Extending a lower bound as orbitals are added: 6 electrons in 5 orbitals of methyloxirane with its C2–O bond stretched to 1.80 Å

Methyloxirane (C₃H₆O, SMILES CC1CO1, with its heavy atoms numbered from the left), with its C2–O bond stretched from 1.40 to 1.80 Å. Bond lengths in Å: C2–C3 1.48. We keep 6 electrons in 5 localized RHF/6-31G* orbitals, and freeze the other 26. Filled in the mean field: 1 = s(O), 2 = σ(C2–C3), 3 = p(C2) − p(O). Empty: 4 = σ*(C2–O), 5 = σ*(C2–C3).

Let a_p and b_p remove an up and a down electron from orbital p, and E_pq = a_p†a_q + b_p†b_q. Then H = Σ h_pq E_pq + ½ Σ (pq|rs) (E_pq E_rs − δ_qr E_ps) is defined by these rounded integrals, with h_pq = h_qp and (pq|rs) = (qp|rs) = (rs|pq). Any others are set to zero. That can drop small repulsion integrals, apart from their mean field, which we add to h. With that and the rounding, this H is only a model of the active space. Energies are in millihartree.
h11 = −3466, h22 = −2652, h33 = −2902, h44 = −2267, h55 = −1774, h12 = 19, h13 = 7, h14 = 37, h15 = −9, h23 = −110, h24 = −123, h25 = 34, h34 = 276, h35 = −132, h45 = 89
(11|11) = 856, (11|22) = 275, (11|33) = 617, (11|44) = 429, (11|55) = 290, (22|22) = 698, (22|33) = 343, (22|44) = 465, (22|55) = 618, (33|33) = 601, (33|44) = 464, (33|55) = 354, (44|44) = 569, (44|55) = 449, (55|55) = 605
(13|13) = 86, (14|14) = 40, (15|15) = 5, (23|23) = 8, (24|24) = 26, (25|25) = 149, (34|34) = 112, (35|35) = 14, (45|45) = 25
(11|12) = 11, (11|13) = 7, (11|14) = 19, (11|15) = −11, (11|23) = 8, (11|24) = 23, (11|25) = −19, (11|34) = −175, (11|35) = 60, (11|45) = −29, (22|12) = −19, (22|13) = 6, (22|14) = −25, (22|15) = 10, (22|23) = 8, (22|24) = 27, (22|25) = 18, (22|34) = 70, (22|35) = −15, (22|45) = 38, (33|23) = 14, (33|24) = 24, (33|25) = −7, (33|34) = −108, (33|35) = 44, (33|45) = −10, (44|12) = −8, (44|13) = 17, (44|14) = −31, (44|15) = 5, (44|23) = 6, (44|24) = 33, (44|25) = 81, (44|34) = 34, (44|35) = 22, (44|45) = 16, (55|12) = −15, (55|14) = −19, (55|15) = 8, (55|23) = 9, (55|24) = 17, (55|25) = −13, (55|34) = 56, (55|35) = −16, (55|45) = 33
(12|34) = −6, (12|45) = −5, (13|14) = −53, (13|15) = 16, (13|34) = 7, (14|15) = −12, (14|25) = −12, (14|34) = −13, (23|24) = 11, (23|25) = −15, (23|45) = 10, (24|25) = 7, (24|35) = 11, (24|45) = 20, (25|34) = 44, (25|45) = −5, (34|35) = −23, (34|45) = 22

We have numbered the empty orbitals roughly in order of falling occupation, from a preliminary diagonalization of the whole active space. We begin with orbitals 1 to 4, dropping every term of H that has another, and then bring back orbital 5. H, E₀, the operators and the sums over orbitals always refer to the orbitals kept so far.

E₀ is the lowest energy of this finite-basis H for 6 electrons with total spin 0. ⟨H⟩ is linear in the moments γ_pq = ⟨E_pq⟩ and Γ(pq|rs) = ⟨E_pq E_rs⟩ − δ_qr γ_ps, the spin-free one- and two-electron reduced density matrices (RDMs). As H is real, we can take the state to be real, with γ_pq = γ_qp and Γ(pq|rs) = Γ(rs|pq) = Γ(qp|sr). Minimizing ⟨H⟩ over all values of the moments that meet a chosen set of necessary conditions is a semidefinite program, and gives a lower bound (the variational 2-RDM method, or bootstrap).

Our operators are the excitations E_pq, the triplet excitations M_pq = √6 b_p†a_q, the singlet pairs S_pq = b_q a_p + b_p a_q, the triplet pairs T_pq = √6 a_q a_p, the hole pairs S† and T†, and c_p = √2 a_p and c†. The square roots only clear fractions. Averaging a state over all directions of its spin leaves γ and Γ unchanged, so we always do so, for trial states too. Then γ and Γ determine the averages of our operators' products. Normal ordering gives
⟨E_pq†E_rs⟩ = δ_pr γ_qs + Γ(qp|rs)
⟨M_pq†M_rs⟩ = 3δ_pr γ_qs − Γ(qp|rs) − 2Γ(qs|rp)
⟨S_pq†S_rs⟩ = Γ(pr|qs) + Γ(ps|qr)
⟨T_pq†T_rs⟩ = Γ(pr|qs) − Γ(ps|qr)
For holes, add 2δ_pq w_rs + 2δ_rs w_pq − δ_ps w_rq − δ_rq w_ps to each Γ(pq|rs), where w = δ − γ.

The N-representability conditions that we impose are:
- Sum rules, two for the number of electrons and one for the total spin: Σ γ_pp = 6, Σ_r Γ(pq|rr) = 5γ_pq and Σ_r Γ(pr|rq) = −γ_pq.
- Box bounds: 0 ≤ γ_pp ≤ 2, 0 ≤ Γ(pp|qq) ≤ 4, and any other γ is within ±1 and Γ within ±2.
- ⟨A†A⟩ ≥ 0 for each single operator A above.
- The square O†O has ⟨O†O⟩ ≥ 0 for every real combination O of the operators in a chosen basis, so that their moment matrix ⟨A†B⟩ is positive semidefinite. It has a block for each type of operator, and the constant 1 counts as type E. Complete blocks give the P (S, T), Q (S†, T†) and G (E, M) conditions. With only two holes, as at the start, Q alone would already be exact.

This H is small enough to diagonalize, so we do that first. To make a trial state, we take the main kets of the exact lowest state, and optimize and round their amplitudes. This trial state, which we don't normalize, gives an upper bound. In its kets, pq creates the singlet pair a_p†b_q† + a_q†b_p†, and pp creates a_p†b_p†.
ψ = 200|11 22 33⟩ − 23|11 22 44⟩ + 7|11 22 34⟩ − 4|11 33 44⟩ − 3|22 33 44⟩ − 2|11 23 44⟩
Its energy is U ≈ −11147.070, and its correlation energy, counted from its first ket, is 14.1. The orbitals hold 2.00, 2.00, 1.97 and 0.03 electrons. By the gap we mean U minus the lower bound, and by a gain or loss a rise or fall of the lower bound. We also solve with complete blocks beforehand, and use that bound and E₀ to judge our progress and decide when to stop.

We start with these operators in the basis:
Complete blocks: S†, T†
The bound is then −11147.118.

At each step we look for single operators or small groups that would rule out the current minimizer, and shortlist them, mainly by cheap estimates that use ψ. We try each candidate by solving again, and keep the one that raises the bound most per operator. Those that we show or work through are picked afterwards: the winner, and a sample that favours large gains and violations. Choices are made before rounding, and ties or very near ties are broken arbitrarily. Gains, losses and computed bounds follow from the rounded gaps, so a very small gain or loss shows as zero. Moments, matrix entries, weights and other diagnostics are each rounded from unrounded values, so they can disagree in the last digits, or show as zero when small. Numbers are computed in floating point unless they are called proved. Proved bounds are rounded outwards, and the windows between them come from the printed numbers, as do percentages. By the minimizer we mean the optimal moments, taken near their analytic centre if they aren't unique.

We add nothing here, and accept this gap against the 0.048 that complete blocks would leave. We try removing each operator in turn, and drop T12†, which adds little. The gap is then 0.048.

The sum-of-squares certificate for the conditions that we chose, rounded to rational numbers and verified in exact arithmetic, proves E₀ ≥ −11147.119.

With the trial state, we have proved −11147.119 ≤ E₀ ≤ −11147.069, a window of 0.050, or 0.35% of ψ's correlation energy. Our earlier diagonalization gave E₀ ≈ −11147.118, so the lower bound is off by 0.001 and the upper by 0.049.

Now bring back orbital 5, σ*(C2–C3). That can lower E₀, so the last lower bound need not hold.

As before, we first diagonalize H, solve with complete blocks, and make a trial state:
ψ = 500|11 22 33⟩ − 63|11 22 44⟩ − 41|11 33 55⟩ + 22|11 22 34⟩ − 17|11 25 34⟩ + 16|11 22 45⟩ − 9|11 24 35⟩ − 8|11 23 44⟩ − 8|11 33 44⟩ − 8|22 33 44⟩ − 6|11 22 55⟩ + 6|11 25 44⟩ + 6|11 44 55⟩ − 4|11 22 35⟩ − 4|11 25 33⟩ − 3|11 23 55⟩ + 3|14 25 33⟩ + 2|22 33 45⟩
Its energy is U ≈ −11167.118, and its correlation energy, counted from its first ket, is 34. The orbitals hold 2.00, 1.98, 1.96, 0.04 and 0.02 electrons.

With the basis that we have, the bound is −15288.

No operator in the basis acts on the new orbital yet. So for as long as box bounds account for over 30% of the gap, we try whole classes of operators that do, and keep the class that gains most per operator if it closes at least a fifth of the gap. The gap is 4121.
The off-diagonal moments that lower the minimizer's energy most, relative to ψ, are Γ(11|34) = 2 (0.15 in ψ; coefficient −350 in ⟨H⟩, counting every term with this moment), Γ(25|44) = −2 (−0.01 in ψ; coefficient 162 in ⟨H⟩), Γ(25|25) = −2 (−0.16 in ψ; coefficient 149 in ⟨H⟩) and Γ(11|35) = −2 (−0.03 in ψ; coefficient 120 in ⟨H⟩).
add | gain
E15, E25, E35, E45 | 161
E15, E25, E35, E45, E51, E52, E53, E54, E55 | 1077
E51, E52, E53, E54 | 0
M15, M25, M35, M45 | 272
M15, M25, M35, M45, M51, M52, M53, M54, M55 | 1165
M51, M52, M53, M54 | 88
S15, S25, S35, S45, S55 | 805
S15†, S25†, S35†, S45†, S55† | 2773
T15, T25, T35, T45 | 0
T15†, T25†, T35†, T45† | 364
We keep S15†, S25†, S35†, S45† and S55†.

The dual solution is a certificate: it writes ⟨H⟩ as the bound plus nonnegative terms, such as weighted squares. A term's slack is its value in ψ, so the slacks add up to the gap and show where the bound, or ψ, falls short. In a tight certificate, an operator's square can therefore have a large weight only if the operator nearly annihilates ψ. A certificate's split into squares isn't unique, so squares that we quote in different places can come from different splits.

The gap is 1348.
Slack in each block or other part of the certificate, leaving out any that rounds to zero: box bounds 1231, single operators 3, S† 114.
Terms with most slack, taking at most one from each block: 136(2 + Γ(25|44)) has 271; 88(2 − Γ(13|51)) has 175; 80(2 + Γ(22|45)) has 158.
Off the diagonal, the energy is lowered most by Γ(25|44) = −2 (−0.01 in ψ; coefficient 162 in ⟨H⟩), Γ(11|35) = −1.87 (−0.03 in ψ; coefficient 120 in ⟨H⟩) and Γ(25|43) = −2.00 (0.02 in ψ; coefficient 88 in ⟨H⟩).
add | gain
E15, E25, E35, E45 | 56
E15, E25, E35, E45, E51, E52, E53, E54, E55 | 209
E51, E52, E53, E54 | 33
M15, M25, M35, M45 | 58
M15, M25, M35, M45, M51, M52, M53, M54, M55 | 232
M51, M52, M53, M54 | 19
S15, S25, S35, S45, S55 | 42
T15, T25, T35, T45 | 55
T15†, T25†, T35†, T45† | 1063
We keep T15†, T25†, T35† and T45†.

If a square averages to −v at the minimizer, forcing it up to zero should raise the bound by about kv²/2, where k is its stiffness. A new operator often gains more than that, since it allows other squares too. One extra solve gives the stiffness of every square: 1/k = gᵀ(∇²Φ)⁻¹g, where g is the gradient of that average with respect to the independent moments, and Φ = −μ Σ log det is the interior-point solver's barrier, summed over the blocks and scalar inequalities, at the central path's point with μ = gap/200. These estimates can be a poor guide, so we leave them out of a step's table, or its set of worked examples, if that has an estimate far above the gap.

Step 1. The gap is 285.3. We try 22 candidates, and show 9.
Slack by part: box bounds 48, single operators 1, S† 159, T† 77.
(a) The minimizer has Γ(45|45) = −1.82 (0.01 in ψ; coefficient 25 in ⟨H⟩), γ44 = 0.09, γ55 = 0.12, Γ(44|55) = 0.06 and Γ(45|54) = 0.00. For O = M45 − M54,
⟨O†O⟩ = [3γ55 − 2Γ(44|55) − Γ(45|54)] + [3γ44 − 2Γ(44|55) − Γ(45|54)] + 6Γ(45|45) = 0.24 + 0.15 − 10.92 = −10.53, against 0.2 in ψ.
Adding M45 and M54 would give the enlarged matrix the lowest eigenvalue −5.3, whose eigenvector's square has stiffness 19, which suggests a gain of 267. They gain 53.1.
(b) The minimizer has Γ(15|24) = −2 (−0.01 in ψ; coefficient 0 in ⟨H⟩) and Γ(14|25) = 2 (0.02 in ψ; coefficient −24 in ⟨H⟩). For A = T12† and B = T45†,
⟨A†A⟩ = 6 − 3γ11 − 3γ22 + Γ(11|22) − Γ(12|21) = 0
⟨A†B⟩ = Γ(14|25) − Γ(15|24) = 4, ⟨B†B⟩ = 6 − 3γ44 − 3γ55 + Γ(44|55) − Γ(45|54) = 5.43
So O = A − 0.5B has ⟨O†O⟩ = −2.6, against 1.4 in ψ.
Adding T12† would give eigenvalue −3.4 and stiffness 10, so we expect 58. It gains 125.7.
(c) The minimizer has Γ(15|24) = −2 (−0.01 in ψ; coefficient 0 in ⟨H⟩) and Γ(14|25) = 2 (0.02 in ψ; coefficient −24 in ⟨H⟩). For A = T45, B = T24 and C = T12,
⟨A†A⟩ = Γ(44|55) − Γ(45|54) = 0.06
⟨A†B⟩ = Γ(24|45) − Γ(25|44) = 2.09, ⟨B†B⟩ = Γ(22|44) − Γ(24|42) = 0.19
⟨A†C⟩ = Γ(14|25) − Γ(15|24) = 4, ⟨B†C⟩ = Γ(12|24) − Γ(14|22) = −0.15, ⟨C†C⟩ = Γ(11|22) − Γ(12|21) = 5.66
So O = A − 0.6B − 0.5C has ⟨O†O⟩ = −5.1, against 1.5 in ψ.
Adding T12, T24 and T45 would give eigenvalue −3.1 and stiffness 41, so we expect 197. They gain 117.1.
Gains from other candidates: E15 and E42 → 46.8; E25 and E44 → 88.5; E45, E54 and E55 → 77.2; E54 and E55 → 31.9; M45 and M55 → 30.5; S44 and S55 → 54.6.
We keep T12†, which puts a triplet pair into s(O) and σ(C2–C3). Since T12† puts an electron into the nearly full s(O), it nearly annihilates ψ, and its square averages to only 0.0002 there. The new certificate has T12† in the square of T12† − 0.28 T15† + 0.17 T23† − 0.05 T45† + …, with weight 117, and its cross terms with T12† supply −12 of the coefficient −24 of Γ(14|25) in ⟨H⟩.

Step 2. The gap is 159.6. We try 22 candidates, and show 11.
Terms with most slack: the square of S45† − S44† + 0.75 S24† + 0.75 S34† + … with weight 15 has 88; the square of T23† + 0.75 T24† − 0.54 T34† − 0.37 T25† + … with weight 45 has 23.
(a) The minimizer has Γ(45|45) = −1.86 (0.01 in ψ; coefficient 25 in ⟨H⟩). For A = M45 and B = M54,
⟨A†A⟩ = 3γ55 − 2Γ(44|55) − Γ(45|54) = 0
⟨A†B⟩ = −3Γ(45|45) = 5.57, ⟨B†B⟩ = 3γ44 − 2Γ(44|55) − Γ(45|54) = 0.18
So O = A − B has ⟨O†O⟩ = −11, against 0.2 in ψ.
Adding M45 and M54 gains 53.1.
(b) The minimizer has Γ(45|55) = −1.37 (0.00 in ψ; coefficient 66 in ⟨H⟩), Γ(45|45) = −1.86 (0.01 in ψ; coefficient 25 in ⟨H⟩), γ44 = 0.11, γ45 = −0.03, γ55 = 0.05, Γ(45|54) = −0.02 and Γ(55|55) = 0. For O = E45 + E54 + 0.9 E55,
⟨O†O⟩ = [γ55 + Γ(45|54)] + [γ44 + Γ(45|54)] + 0.81[γ55 + Γ(55|55)] + 2Γ(45|45) + 1.8Γ(45|55) + 1.8[γ45 + Γ(45|55)] = 0.03 + 0.09 + 0.04 − 3.72 − 2.47 − 2.52 = −8.55, against 0.08 in ψ.
Adding E45, E54 and E55 gains 86.1.
(c) The minimizer has Γ(45|55) = −1.37 (0.00 in ψ; coefficient 66 in ⟨H⟩). For A = M45 and B = M55,
⟨A†A⟩ = 3γ55 − 2Γ(44|55) − Γ(45|54) = 0
⟨A†B⟩ = −3Γ(45|55) = 4.10, ⟨B†B⟩ = 3γ55 − 3Γ(55|55) = 0.15
So O = A − B has ⟨O†O⟩ = −8.1, against 0.05 in ψ.
Adding M45 and M55 gains 45.0.
Gains from other candidates: E45 and E54 → 52.1; E45 and E55 → 43.7; M34 and M45 → 20.0; M44 and M45 → 44.4; M44 and M54 → 41.8; M44, M54 and M55 → 42.7; S44 and S55 → 52.9; S45 and S55 → 44.9.
We keep E45, E54 and E55. Since E54 takes an electron from the nearly empty σ*(C2–O), it nearly annihilates ψ, and its square averages to only 0.046 there. The new certificate has E54 in the square of E45 + 0.73 E54 + 0.67 E55, with weight 16, and its cross terms with E54 supply 24 of the coefficient 25 of Γ(45|45) in ⟨H⟩.

Step 3. The gap is 73.5. We try 29 candidates, and show 7.
Terms with most slack: the square of S24† + 0.52 S34† + 0.49 S35† + 0.46 S23† + … with weight 94 has 26; the square of T23† + 0.3 T12† + 0.25 T35† − 0.17 T45† + … with weight 100 has 15.
(a) The minimizer has Γ(25|44) = −0.22 (−0.01 in ψ; coefficient 162 in ⟨H⟩), Γ(25|55) = 0.16 (0.00 in ψ; coefficient −26 in ⟨H⟩), Γ(44|55) = 0.13 (0.01 in ψ), γ44 = 0.11, γ55 = 0.07, Γ(25|52) = 0.00, Γ(44|44) = 0.05 and Γ(55|55) = 0.00. For O = E25 − 0.9 E55 + 0.8 E44,
⟨O†O⟩ = [γ55 + Γ(25|52)] + 0.81[γ55 + Γ(55|55)] + 0.64[γ44 + Γ(44|44)] − 1.8Γ(25|55) + 1.6Γ(25|44) − 1.44Γ(44|55) = 0.07 + 0.06 + 0.10 − 0.29 − 0.35 − 0.19 = −0.60, against 0.068 in ψ.
Adding E25 and E44 would give eigenvalue −0.24 and stiffness 440, so we expect 13. They gain 14.7, and separately they gain 4.3 and 0.8.
(b) The minimizer has Γ(34|54) = −0.21 (0.00 in ψ; coefficient 44 in ⟨H⟩), Γ(34|43) = 0.01 and Γ(45|54) = −0.05. For O = E45 + 0.8 E34,
⟨O†O⟩ = [γ55 + Γ(45|54)] + 0.64[γ44 + Γ(34|43)] + 1.6Γ(34|54) = 0.02 + 0.08 − 0.34 = −0.24, against 0.056 in ψ.
Adding E34 would give eigenvalue −0.21 and stiffness 370, so we expect 8.2. It gains 6.2.
Gains from other candidates: E25, E44 and E52 → 18.8; E32 → 0.6; E34, E43 and E52 → 16.9; M34 and M45 → 3.4; S24 and S45 → 10.2.
We keep E25 and E44. The new certificate has E44 in the square of E25 − E55 + 0.76 E44 + 0.03 E54 + …, with weight 44, and its cross terms with E44 supply 66 of the coefficient 162 of Γ(25|44) in ⟨H⟩.

Step 4. The gap is 58.8. We try 27 candidates, and show 8.
Slack by part: single operators 1, E 4, S† 37, T† 17.
(a) The minimizer has Γ(34|54) = −0.19 (0.00 in ψ; coefficient 44 in ⟨H⟩), γ33 = 1.87, γ35 = −0.07, γ44 = 0.13, γ55 = 0.06, Γ(34|34) = −0.32, Γ(34|43) = 0.01, Γ(34|45) = −0.13 and Γ(45|54) = −0.04. For O = E45 + 0.8 E34 + 0.2 E43,
⟨O†O⟩ = [γ55 + Γ(45|54)] + 0.64[γ44 + Γ(34|43)] + 0.04[γ33 + Γ(34|43)] + 1.6Γ(34|54) + 0.4[γ35 + Γ(34|45)] + 0.32Γ(34|34) = 0.02 + 0.09 + 0.08 − 0.30 − 0.08 − 0.10 = −0.29, against 0.051 in ψ.
Adding E34 and E43 would give eigenvalue −0.34 and stiffness 320, so we expect 18. They gain 25.8, and separately they gain 6.0 and 11.6.
(b) The minimizer has Γ(35|44) = −0.16 (0.00 in ψ; coefficient 44 in ⟨H⟩), Γ(33|44) = 0.04 and Γ(44|55) = 0.10. For O = S34 + S45,
⟨O†O⟩ = [Γ(33|44) + Γ(34|43)] + [Γ(44|55) + Γ(45|54)] + 2[Γ(34|45) + Γ(35|44)] = 0.05 + 0.06 − 0.58 = −0.47, against 0.034 in ψ.
Adding S34 and S45 would give eigenvalue −0.23 and stiffness 230, so we expect 6.1. They gain 6.1.
(c) The minimizer has Γ(14|41) = −0.130 (−0.04 in ψ; coefficient 40 in ⟨H⟩), Γ(14|55) = −0.036 (0.00 in ψ; coefficient −38 in ⟨H⟩), γ44 = 0.133, Γ(14|44) = 0.040, Γ(44|44) = 0.11 and Γ(55|55) = 0.01. For O = E14 + 0.8 E55 − 0.4 E44,
⟨O†O⟩ = [γ44 + Γ(14|41)] + 0.64[γ55 + Γ(55|55)] + 0.16[γ44 + Γ(44|44)] + 1.6Γ(14|55) − 0.8Γ(14|44) − 0.64Γ(44|55) = 0.003 + 0.045 + 0.039 − 0.058 − 0.032 − 0.064 = −0.067, against 0.030 in ψ.
Adding E14 would give eigenvalue −0.047 and stiffness 850, so we expect 0.9. It gains 0.9.
Gains from other candidates: E13 → 1.4; E34 → 6.0; E34, E43 and E52 → 38.6; E52 → 4.1; M34 and M45 → 2.5.
We keep E34 and E43.

Step 5. The gap is 33.0. We try 24 candidates, and show 8.
Terms with most slack: the square of S22† + 0.2 S25† + 0.18 S55† + 0.16 S33† + … with weight 154 has 8; the square of E25 + 0.38 E34 + 0.22 E44 + 0.18 E43 + … with weight 178 has 7.
add | lowest eigenvector of the enlarged matrix | eigenvalue −v | eigenvector's square in ψ | k | kv²/2 | gain
1 | 0.8 E34 + 0.3 E54 + 0.3 E55 − 0.2 + … | −0.031 | 0.039 | 6300 | 3.0 | 3.3
E15 | 0.7 E15 + 0.5 E45 + 0.3 E44 − 0.3 E55 + … | −0.032 | 0.012 | 580 | 0.3 | 0.5
E22 | 0.8 E34 + 0.4 E54 + 0.2 E25 − 0.09 E22 + … | −0.031 | 0.042 | 5900 | 2.8 | 3.1
E24 | 0.7 E24 + 0.6 E45 + 0.3 E44 − 0.2 E55 + … | −0.12 | 0.010 | 600 | 4.3 | 4.4
E33 | 0.8 E34 + 0.3 E54 + 0.3 E55 − 0.1 E33 + … | −0.035 | 0.041 | 4500 | 2.8 | 3.4
E52 | 0.8 E25 + 0.5 E34 + 0.2 E52 + 0.2 E43 + … | −0.079 | 0.038 | 3900 | 12 | 12.8
M24, M45 | 0.8 M45 − 0.7 M24 | −0.34 | 0.030 | 56 | 3.2 | 2.6
S25, S44 | 0.8 S25 + 0.6 S44 | −0.21 | 0.033 | 130 | 2.9 | 2.6
We keep E52, which moves an electron from σ(C2–C3) to σ*(C2–C3). To see why E25 and E52 go together, note that E25|11 33 55⟩ = E52|11 22 33⟩. These kets have amplitudes −41 and 500 in ψ, so they cancel in E25 + 0.082 E52. Its square averages to 0.0061 in ψ, against 0.019 for E25 alone. The new certificate has E52 in the square of E25 + 0.33 E34 + 0.16 E44 + 0.14 E52 + …, with weight 232, and its cross terms with E52 supply 66 of the coefficient 149 of Γ(25|25) in ⟨H⟩.

In tables, O combines the new operators, and perhaps some already in the basis, so that its square has a negative average at the minimizer.

Steps 6 to 10, showing only what we keep:
step | gap | add | O | ⟨O†O⟩ | in ψ | gain
6 | 20.18 | E24 | E24 + 0.8 E45 | −0.20 | 0.017 | 5.40
7 | 14.78 | E35 | E35 − 0.7 E55 | −0.069 | 0.019 | 3.14
8 | 11.64 | E14 | E14 + 0.7 E55 − 0.5 E44 | −0.068 | 0.031 | 2.23
9 | 9.41 | E33 | E34 + 0.15 E43 − 0.07 E33 + 0.05 E52 | −0.012 | 0.0076 | 1.57
10 | 7.84 | E22 | E55 − 0.8 E44 + 0.6 E22 − 0.6 E33 + 0.4 E54 | −0.033 | 0.011 | 0.94

With 23 operators added, the gap is 6.90. We stop here to keep the program small. We try removing each operator in turn, but drop none.

The sum-of-squares certificate for the conditions that we chose, rounded to rational numbers and verified in exact arithmetic, proves E₀ ≥ −11174.03. These are some of its main squares:
weight | operator | slack
386 | E25 + 0.2 E24 + 0.16 E44 − 0.15 E14 + … | 0.9
172 | E34 − 0.28 E14 − 0.14 E35 + 0.14 E43 + … | 0.7
148 | S23† + 0.12 S24† − 0.08 S25† − 0.08 S35† + … | 0.3
147 | S22† + 0.11 S55† − 0.05 S35† + 0.04 S44† + … | 0.7
25 | E55 − 0.78 E44 + 0.61 E22 − 0.61 E33 + … | 0.4
Note that E34|11 22 44⟩ = E43|11 22 33⟩. These kets have amplitudes −63 and 500 in ψ, so they cancel in E34 + 0.13 E43. Its square averages to 0.016 in ψ, against 0.046 for E34 alone.

With the trial state, we have proved −11174.03 ≤ E₀ ≤ −11167.11, a window of 6.92, or 20% of ψ's correlation energy. Our earlier diagonalization gave E₀ ≈ −11167.28, so the lower bound is off by 6.75 and the upper by 0.17.

Here is a summary, with the gaps that complete blocks would leave, alone and with the T1 and T2 conditions (⟨O†O + OO†⟩ ≥ 0 for every cubic O):
orbitals | operators kept | gap | with P, Q and G | with T1 and T2 too
4 | 15 | 0.048 | 0.048 | 0.048
5 | 38 | 6.90 | 1.607 | 0.164